Quantum Max Cut on a graph with 8 vertices and 15 edges

On 8 qubits, hᵢⱼ = (1 − SWAPᵢⱼ)/2 projects on a singlet. Bound the top eigenvalue λ of Σ hᵢⱼ over the 15 edges 1–2, 1–7, 1–8, 2–3, 2–5, 2–7, 3–4, 3–5, 4–5, 4–6, 5–6, 5–8, 6–7, 6–8, 7–8.

Bounds are rounded outwards (lower ones down, upper ones up). Percentages come from the printed bounds, and the share of λ that the matching achieves is rounded down.

Any state's score bounds λ from below. A maximum cut, {1,3,5,6,7} | {2,4,8}, misses 1–7, 3–5, 5–6, 6–7, and scores 11/2 as a product state. Singlets on the matching 1–2, 3–5, 4–6, 7–8 leave 1/4 on the other edges, and score 4 + 11/4 = 6.75.

From above, a star of d edges has Σh ≤ (d+1)/2, so the positive parts of 2⟨h⟩ − 1 form a fractional matching. Its dual, yᵢ + yⱼ ≥ 1 with y = 1/2 on every vertex, gives λ ≤ (15 + 4)/2 = 9.5.

Squares of Hermitian operators are nonnegative, and expand by h² = h and {hᵢⱼ, hᵢₖ} = (hᵢⱼ + hᵢₖ − hⱼₖ)/2.
  (4 − (h₁₂ + h₂₇) − 2(h₂₃ + h₂₅))² = 16 − 4.5(h₁₂ + h₂₇) − 8(h₂₃ + h₂₅) − (h₁₃ + h₁₅ + h₃₇ + h₅₇) − 0.5h₁₇ − 2h₃₅, weight 26
  (8 − 5h₃₄ − 4(h₄₅ + h₄₆))² = 64 − 35h₃₄ − 30(h₄₅ + h₄₆) − 10(h₃₅ + h₃₆) − 8h₅₆, weight 4
  (8 − 3h₄₆ − 4h₅₆ − 5h₆₇ − 2h₆₈)² = 64 − 22.5h₄₆ − 28h₅₆ − 32.5h₆₇ − 16h₆₈ − 6h₄₅ − 7.5h₄₇ − 3h₄₈ − 10h₅₇ − 4h₅₈ − 5h₇₈, weight 7
  (9 − 5(h₁₈ + h₅₈) − 3h₆₈ − 4h₇₈)² = 81 − 35(h₁₈ + h₅₈) − 24h₆₈ − 30h₇₈ − 12.5h₁₅ − 7.5(h₁₆ + h₅₆) − 10(h₁₇ + h₅₇) − 6h₆₇, weight 7
  (3 − 2(h₁₂ + h₁₇ + h₂₇))² = 9 − 6(h₁₂ + h₁₇ + h₂₇), weight 27
  (3 − 2(h₁₇ + h₁₈ + h₇₈))² = 9 − 6(h₁₇ + h₁₈ + h₇₈), weight 6
  (3 − 2(h₂₃ + h₂₅ + h₃₅))² = 9 − 6(h₂₃ + h₂₅ + h₃₅), weight 12
  (3 − 2(h₃₄ + h₃₅ + h₄₅))² = 9 − 6(h₃₄ + h₃₅ + h₄₅), weight 20
The weighted sum is ≥ 0, with constant 26×16 + 4×64 + 7×64 + 7×81 + 27×9 + 6×9 + 12×9 + 20×9 = 2272. Dropping non-edges, each coefficient of −h should reach 280:
  1–2: 26×4.5 + 27×6 = 279, short by 1
  1–7: 26×0.5 + 7×10 + 27×6 + 6×6 = 281
  1–8: 7×35 + 6×6 = 281
  2–3: 26×8 + 12×6 = 280
  2–5: 26×8 + 12×6 = 280
  2–7: 26×4.5 + 27×6 = 279, short by 1
  3–4: 4×35 + 20×6 = 260, short by 20
  3–5: 26×2 + 4×10 + 12×6 + 20×6 = 284
  4–5: 4×30 + 7×6 + 20×6 = 282
  4–6: 4×30 + 7×22.5 = 277.5, short by 2.5
  5–6: 4×8 + 7×28 + 7×7.5 = 280.5
  5–8: 7×4 + 7×35 = 273, short by 7
  6–7: 7×32.5 + 7×6 = 269.5, short by 10.5
  6–8: 7×16 + 7×24 = 280
  7–8: 7×5 + 7×30 + 6×6 = 281
Since h ≤ 1, λ ≤ (2272 + 42)/280 < 8.2643.

Diagonalization certifies 7.71379 ≤ λ ≤ 7.71380. Measured from the lower end, the stars are 23% off and these squares 7.1%. At level k of a hierarchy, a semidefinite program finds the best sum of squares of degree-k polynomials in Paulis or swaps:
  Pauli level 1 (28 moments): λ ≤ 9.9903, 30% off
  swap level 1 (238 moments): λ ≤ 7.7794, 0.85% off
  Pauli level 2 (238 moments): λ ≤ 7.7257, 0.15% off
  swap level 1 plus products of two edges (665 moments, 0.9 s): λ ≤ 7.71380, <0.001% off

Uncertified ⟨h⟩ at swap level 1 (in brackets, the top eigenstate): 0.61 (0.65) on 1–2, 0.32 (0.27) on 1–7, 0.75 (0.77) on 1–8, 0.51 (0.45) on 2–3, 0.62 (0.65) on 2–5, 0.47 (0.45) on 2–7, 0.83 (0.89) on 3–4, 0.25 (0.24) on 3–5, 0.40 (0.34) on 4–5, 0.50 (0.44) on 4–6, 0.47 (0.53) on 5–6, 0.60 (0.60) on 5–8, 0.78 (0.80) on 6–7, 0.31 (0.26) on 6–8, 0.36 (0.38) on 7–8. The relaxation puts 7.522 on the 21 pairs within {2…8}, where a total spin ≥ 1/2 allows (7 − 1)(7 + 3)/8 = 7.5. That constraint alone gives 7.7784, closing 2% of the gap.

Total spin 4 scores 0. For each lower total spin S, the top eigenvalue, and its bound from swap level 1 with ⟨hS²⟩ = S(S+1)⟨h⟩ imposed:
  S = 3, irrep [7,1], dimension 8 − 1 = 7: 3.320; bound 3.321
  S = 2, irrep [6,2], dimension 28 − 8 = 20: 5.597; bound 5.675
  S = 1, irrep [5,3], dimension 56 − 28 = 28: 7.020; bound 7.172
  S = 0, irrep [4,4], dimension 70 − 56 = 14: 7.714; bound 7.758
Only S = 0 has a bound reaching λ.

By the printed squares alone, the matching achieves 6.75/8.2643 ≥ 81.6% of λ.